Pair creation of bosons on a graph of six sites and seven bonds

The a are boson annihilation operators. Enclose the lowest eigenvalue E₀ of
  (a) H = 16a₁†a₁ + 12a₂†a₂ + 12a₃†a₃ + 12a₄†a₄ + 12a₅†a₅ + 12a₆†a₆ + (3a₁a₂ + 3a₁a₃ − 2a₂a₃ − 2a₂a₄ − 2a₃a₄ + 2a₄a₅ + 2a₄a₆ + h.c.)
  (b) H = 10a₁†a₁ + 7a₂†a₂ + 7a₃†a₃ + 10a₄†a₄ + 10a₅†a₅ + 10a₆†a₆ + (a₁a₂ + a₁a₃ + a₂a₃ + a₂a₄ + a₃a₄ + 3a₄a₅ + 3a₄a₆ + h.c.)
  (c) H = 11a₁†a₁ + 11a₂†a₂ + 11a₃†a₃ + 11a₄†a₄ + 11a₅†a₅ + 11a₆†a₆ − (2a₁a₂ + 2a₁a₃ + 2a₂a₃ + 2a₂a₄ + 2a₃a₄ + 2a₄a₅ + 2a₄a₆ + h.c.)

Bounds are rounded outwards (lower ones down, upper ones up). Percentages come from the rounded numbers as printed.

(a) Write |A|² for A†A, and share each pair term between the squares of its two sites:
  |10a₁ + a₂† + a₃†|² = 2 + 100a₁†a₁ + a₂†a₂ + a₃†a₃ + (10a₁a₂ + 10a₁a₃ + a₃†a₂ + h.c.)
  |3a₁† + 22a₂ − 2a₃† − 2a₄†|² = 17 + 9a₁†a₁ + 484a₂†a₂ + 4a₃†a₃ + 4a₄†a₄ + (66a₁a₂ − 6a₃†a₁ − 6a₄†a₁ − 44a₂a₃ − 44a₂a₄ + 4a₄†a₃ + h.c.)
  |3a₁† − 2a₂† + 22a₃ − 2a₄†|² = 17 + 9a₁†a₁ + 4a₂†a₂ + 484a₃†a₃ + 4a₄†a₄ − (6a₂†a₁ − 66a₁a₃ + 6a₄†a₁ + 44a₂a₃ − 4a₄†a₂ + 44a₃a₄ + h.c.)
  |−a₂† − a₃† + 11a₄ + a₅† + a₆†|² = 4 + a₂†a₂ + a₃†a₃ + 121a₄†a₄ + a₅†a₅ + a₆†a₆ + (a₃†a₂ − 11a₂a₄ − a₅†a₂ − a₆†a₂ − 11a₃a₄ − a₅†a₃ − a₆†a₃ + 11a₄a₅ + 11a₄a₆ + a₆†a₅ + h.c.)
  |a₄† + 11a₅|² = 1 + a₄†a₄ + 121a₅†a₅ + (11a₄a₅ + h.c.)
  |a₄† + 11a₆|² = 1 + a₄†a₄ + 121a₆†a₆ + (11a₄a₆ + h.c.)
Subtracting these from H with weights 3/20, 1/44, 1/44, 1/11, 1/11, 1/11 leaves R, where
  220R = −356 + 130a₁†a₁ + 147a₂†a₂ + 147a₃†a₃ + 140a₄†a₄ + 200a₅†a₅ + 200a₆†a₆ + (30a₂†a₁ + 30a₃†a₁ + 60a₄†a₁ − 53a₃†a₂ − 20a₄†a₂ + 20a₅†a₂ + 20a₆†a₂ − 20a₄†a₃ + 20a₅†a₃ + 20a₆†a₃ − 20a₆†a₅ + h.c.).
Its quadratic part is diagonally dominant, hence nonnegative, so E₀ ≥ −89/55 ≥ −1.6182.

For an upper bound, take (11 − a₁†a₂† − a₁†a₃† + a₂†a₃† + a₂†a₄† + a₃†a₄† − a₄†a₅† − a₄†a₆†)|0⟩. With amplitudes v₀ and vᵢⱼ, pair couplings g and frequencies ω, the energy is 2v₀Σ gᵢⱼvᵢⱼ + Σ (ωᵢ + ωⱼ)vᵢⱼ² over the squared norm. So ⟨H⟩ = [22·(−16) + 28 + 28 + 24 + 24 + 24 + 24 + 24]/128 = −11/8 = −1.375.

Hence −1.6182 ≤ E₀ ≤ −1.375, a gap of 18% of the trial energy's depth below the vacuum (at 0). Numerically (uncertified) E₀ ≈ −1.5482, so the upper bound has 71% of the slack.

(b) Take
  |18a₁ + a₂† + a₃†|² = 2 + 324a₁†a₁ + a₂†a₂ + a₃†a₃ + (18a₁a₂ + 18a₁a₃ + a₃†a₂ + h.c.)
  |a₁† + 12a₂ + a₃† + a₄†|² = 3 + a₁†a₁ + 144a₂†a₂ + a₃†a₃ + a₄†a₄ + (12a₁a₂ + a₃†a₁ + a₄†a₁ + 12a₂a₃ + 12a₂a₄ + a₄†a₃ + h.c.)
  |a₁† + a₂† + 12a₃ + a₄†|² = 3 + a₁†a₁ + a₂†a₂ + 144a₃†a₃ + a₄†a₄ + (a₂†a₁ + 12a₁a₃ + a₄†a₁ + 12a₂a₃ + a₄†a₂ + 12a₃a₄ + h.c.)
  |a₂† + a₃† + 18a₄ + 3a₅† + 3a₆†|² = 20 + a₂†a₂ + a₃†a₃ + 324a₄†a₄ + 9a₅†a₅ + 9a₆†a₆ + (a₃†a₂ + 18a₂a₄ + 3a₅†a₂ + 3a₆†a₂ + 18a₃a₄ + 3a₅†a₃ + 3a₆†a₃ + 54a₄a₅ + 54a₄a₆ + 9a₆†a₅ + h.c.)
  |a₄† + 6a₅|² = 1 + a₄†a₄ + 36a₅†a₅ + (6a₄a₅ + h.c.)
  |a₄† + 6a₆|² = 1 + a₄†a₄ + 36a₆†a₆ + (6a₄a₆ + h.c.)
Subtracting these from H with weights 1/36, 1/24, 1/24, 1/36, 1/4, 1/4 leaves R, where
  72R = −98 + 66a₁†a₁ + 65a₂†a₂ + 65a₃†a₃ + 30a₄†a₄ + 54a₅†a₅ + 54a₆†a₆ − (3a₂†a₁ + 3a₃†a₁ + 6a₄†a₁ + 4a₃†a₂ + 3a₄†a₂ + 6a₅†a₂ + 6a₆†a₂ + 3a₄†a₃ + 6a₅†a₃ + 6a₆†a₃ + 18a₆†a₅ + h.c.).
Its quadratic part is diagonally dominant, hence nonnegative, so E₀ ≥ −49/36 ≥ −1.3612.

For an upper bound, take (15 − a₁†a₂† − a₁†a₃† − a₂†a₃† − a₂†a₄† − a₃†a₄† − 2a₄†a₅† − 2a₄†a₆†)|0⟩. So ⟨H⟩ = [30·(−17) + 17 + 17 + 14 + 17 + 17 + 20·4 + 20·4]/238 = −134/119 ≤ −1.1260.

Hence −1.3612 ≤ E₀ ≤ −1.1260, a gap of 21% of the trial energy's depth below the vacuum (at 0). Numerically E₀ ≈ −1.2717, so the upper bound has 62% of the slack.

(c) Take
  |10a₁ − a₂† − a₃†|² = 2 + 100a₁†a₁ + a₂†a₂ + a₃†a₃ − (10a₁a₂ + 10a₁a₃ − a₃†a₂ + h.c.)
  |−a₁† + 10a₂ − a₃† − a₄†|² = 3 + a₁†a₁ + 100a₂†a₂ + a₃†a₃ + a₄†a₄ − (10a₁a₂ − a₃†a₁ − a₄†a₁ + 10a₂a₃ + 10a₂a₄ − a₄†a₃ + h.c.)
  |−a₁† − a₂† + 10a₃ − a₄†|² = 3 + a₁†a₁ + a₂†a₂ + 100a₃†a₃ + a₄†a₄ + (a₂†a₁ − 10a₁a₃ + a₄†a₁ − 10a₂a₃ + a₄†a₂ − 10a₃a₄ + h.c.)
  |−a₂† − a₃† + 10a₄ − a₅† − a₆†|² = 4 + a₂†a₂ + a₃†a₃ + 100a₄†a₄ + a₅†a₅ + a₆†a₆ + (a₃†a₂ − 10a₂a₄ + a₅†a₂ + a₆†a₂ − 10a₃a₄ + a₅†a₃ + a₆†a₃ − 10a₄a₅ − 10a₄a₆ + a₆†a₅ + h.c.)
  |−a₄† + 10a₅|² = 1 + a₄†a₄ + 100a₅†a₅ − (10a₄a₅ + h.c.)
  |−a₄† + 10a₆|² = 1 + a₄†a₄ + 100a₆†a₆ − (10a₄a₆ + h.c.)
Subtracting these from H with weights 1/10, 1/10, 1/10, 1/10, 1/10, 1/10 leaves R, where
  10R = −14 + 8a₁†a₁ + 7a₂†a₂ + 7a₃†a₃ + 6a₄†a₄ + 9a₅†a₅ + 9a₆†a₆ − (a₂†a₁ + a₃†a₁ + 2a₄†a₁ + 2a₃†a₂ + a₄†a₂ + a₅†a₂ + a₆†a₂ + a₄†a₃ + a₅†a₃ + a₆†a₃ + a₆†a₅ + h.c.).
Its quadratic part is diagonally dominant, hence nonnegative, so E₀ ≥ −7/5 = −1.4.

For an upper bound, take (11 + a₁†a₂† + a₁†a₃† + a₂†a₃† + a₂†a₄† + a₃†a₄† + a₄†a₅† + a₄†a₆†)|0⟩. So ⟨H⟩ = [22·(−14) + 22 + 22 + 22 + 22 + 22 + 22 + 22]/128 = −77/64 ≤ −1.2031.

Hence −1.4 ≤ E₀ ≤ −1.2031, a gap of 16% of the trial energy's depth below the vacuum (at 0). Numerically E₀ ≈ −1.3353, so the upper bound has 67% of the slack.